Replacing the long-range repulsion in a C₉H₉ radical with one square by a short-range lower bound

The molecule is C₉H₉, with the SMILES [CH2]C(=C)C(=C)C1=CC=C1. Its nine carbons, numbered in that order, have one π orbital each, and the nine bonds are 1–2–3, 4–5, 6–7–8–9, 2–4, 4–6 and 6–9. The Hamiltonian is H = −t Σ hᵢⱼ + U Σ nᵢ↑nᵢ↓ + Σ Vᵢⱼ(nᵢ − 1)(nⱼ − 1), where hᵢⱼ = Σσ (c†ᵢσ cⱼσ + h.c.) hops along a bond. Here t = 2.4 eV and U = 8 eV. The geometry is idealized as flat, with bonds of 1.4 Å, regular rings, radial bonds from the rings and 120° angles in the chains; 1–2–4–5 and 2–4–6–7 are trans. The last sum has each pair of atoms once. At r Å apart, Vᵢⱼ is the screened form U/(2√(1 + 0.6117r²)) rounded to 0.01 eV, which at the shortest distances gives 2.70 eV at 1.40 Å, 2.17 eV at 1.98 Å and 1.87 eV at 2.42 Å.

E₀ is the lowest energy of this finite Pariser–Parr–Pople model with nine π electrons. How much of the repulsion can a short-range model keep, while staying below it as an operator?

Bounds are rounded outwards (lower ones down, upper ones up), and the uniform repulsion W is rounded down. Errors come from the printed numbers.

Up to one-body terms the repulsion is ½Σᵢⱼ Vᵢⱼnᵢnⱼ, with Vᵢᵢ = U. Some of its rows are:
atom 1: 8.00, 2.70, 1.87, 1.87, 1.31, 1.66, 1.17, 1.18, 1.67
atom 2: 2.70, 8.00, 2.70, 2.70, 1.87, 1.87, 1.28, 1.15, 1.53
atom 3: 1.87, 2.70, 8.00, 1.87, 1.66, 1.31, 0.99, 0.89, 1.09
atom 4: 1.87, 2.70, 1.87, 8.00, 2.70, 2.70, 1.77, 1.42, 1.77
atom 5: 1.31, 1.87, 1.66, 2.70, 8.00, 1.87, 1.53, 1.15, 1.28
atom 6: 1.66, 1.87, 1.31, 2.70, 1.87, 8.00, 2.70, 2.17, 2.70
atom 7: 1.17, 1.28, 0.99, 1.77, 1.53, 2.70, 8.00, 2.70, 2.17
atom 8: 1.18, 1.15, 0.89, 1.42, 1.15, 2.17, 2.70, 8.00, 2.70

Put xᵢ = nᵢ − 1, so that Σxᵢ = 0; all eigenvalues below are on such neutral vectors. If V − W is positive semidefinite on them, dropping ½x·(V − W)x can only lower the energy. This is Onsager's argument, and it leaves the repulsion W and a one-body potential. The simpler model's ground state, tried in the full H, also gives an upper bound. A uniform on-site W can be as large as V's least eigenvalue, 4.605 eV, whose charge pattern is (0.10, −0.38, 0.12, 0.56, −0.21, −0.53, 0.28, −0.21, 0.27). With W = 4.6 eV, the dropped term's mean in H's numerical ground state is spread over V's eigenvectors as follows.

eigenvalue v | ⟨x²⟩ along it | ½(v − 4.6)⟨x²⟩
4.605 | 0.4926 | 0.001
4.796 | 0.4363 | 0.043
5.220 | 0.4012 | 0.124
5.682 | 0.2396 | 0.130
5.719 | 0.2906 | 0.163
6.259 | 0.2430 | 0.202
7.296 | 0.1160 | 0.156
9.828 | 0.0440 | 0.115

A small semidefinite program then chooses, for each of three ranges, a W that is positive semidefinite on neutral vectors and makes that mean nearly least, and V − W ⪰ 0 is checked exactly after rounding. The table has each entry where some W isn't 0.

atom or pair | V | W on-site | W up to one bond | W up to two bonds
1 | 8.00 | 5.95 | 5.77 | 6.12
2 | 8.00 | 4.20 | 5.38 | 6.36
3 | 8.00 | 5.72 | 5.79 | 6.61
4 | 8.00 | 4.35 | 5.63 | 5.61
5 | 8.00 | 5.34 | 6.16 | 5.62
6 | 8.00 | 4.47 | 5.02 | 6.25
7 | 8.00 | 4.63 | 5.62 | 6.85
8 | 8.00 | 4.88 | 6.15 | 7.32
9 | 8.00 | 4.69 | 5.61 | 6.40
1–2 | 2.70 | 0 | 0.48 | 1.04
2–3 | 2.70 | 0 | 0.46 | 1.32
2–4 | 2.70 | 0 | 0.41 | 0.80
4–5 | 2.70 | 0 | 0.72 | 0.41
4–6 | 2.70 | 0 | 0.42 | 0.75
6–7 | 2.70 | 0 | 0.17 | 1.30
6–9 | 2.70 | 0 | 0.22 | 1.09
7–8 | 2.70 | 0 | 0.69 | 1.89
8–9 | 2.70 | 0 | 0.69 | 1.64
1–3 | 1.87 | 0 | 0 | 0.57
1–4 | 1.87 | 0 | 0 | 0.13
2–5 | 1.87 | 0 | 0 | 0.23
2–6 | 1.87 | 0 | 0 | 0.22
3–4 | 1.87 | 0 | 0 | 0.10
4–7 | 1.77 | 0 | 0 | 0.07
4–9 | 1.77 | 0 | 0 | 0.08
5–6 | 1.87 | 0 | 0 | 0.20
6–8 | 2.17 | 0 | 0 | 0.99
7–9 | 2.17 | 0 | 0 | 0.98

Each interacting model's energy is certified by Barta's inequality in Lieb's cone of spin-reflection-positive states, in about 0.09 s. The best determinant found gives −14.167 eV, which is 1.111 eV above the last row's upper bound. Errors are measured from that bound, as shares of this correlation energy.

W | largest eigenvalue of V − W | dropped term's mean in H's state | Σ⟨nᵢ↑nᵢ↓⟩ in the simpler model | E₀ ≥ | E₀ ≤ | lower bound's error
none (Hartree) | 9.83 | 6.139 | degenerate | −23.493 | – | 739%
uniform on-site | 5.23 | 0.934 | 1.25 | −16.281 | −15.202 | 90%
on-site | 4.97 | 0.697 | 1.21 | −16.021 | −15.227 | 67%
up to one bond | 3.33 | 0.246 | 1.16 | −15.533 | −15.269 | 23%
up to two bonds | 1.24 | 0.139 | 1.15 | −15.421 | −15.274 | 13%
all of V | 0.00 | 0.000 | 1.13 | −15.279 | −15.278 | –

Cutting V off in the fluctuations x, while keeping the one-body potential, isn't safe. Taking U alone or U and the bonds' Vᵢⱼ as W leaves least eigenvalues of −3.40 and −3.50 eV in V − W, and gives energies of about −12.703 and −15.081 eV, both above E₀.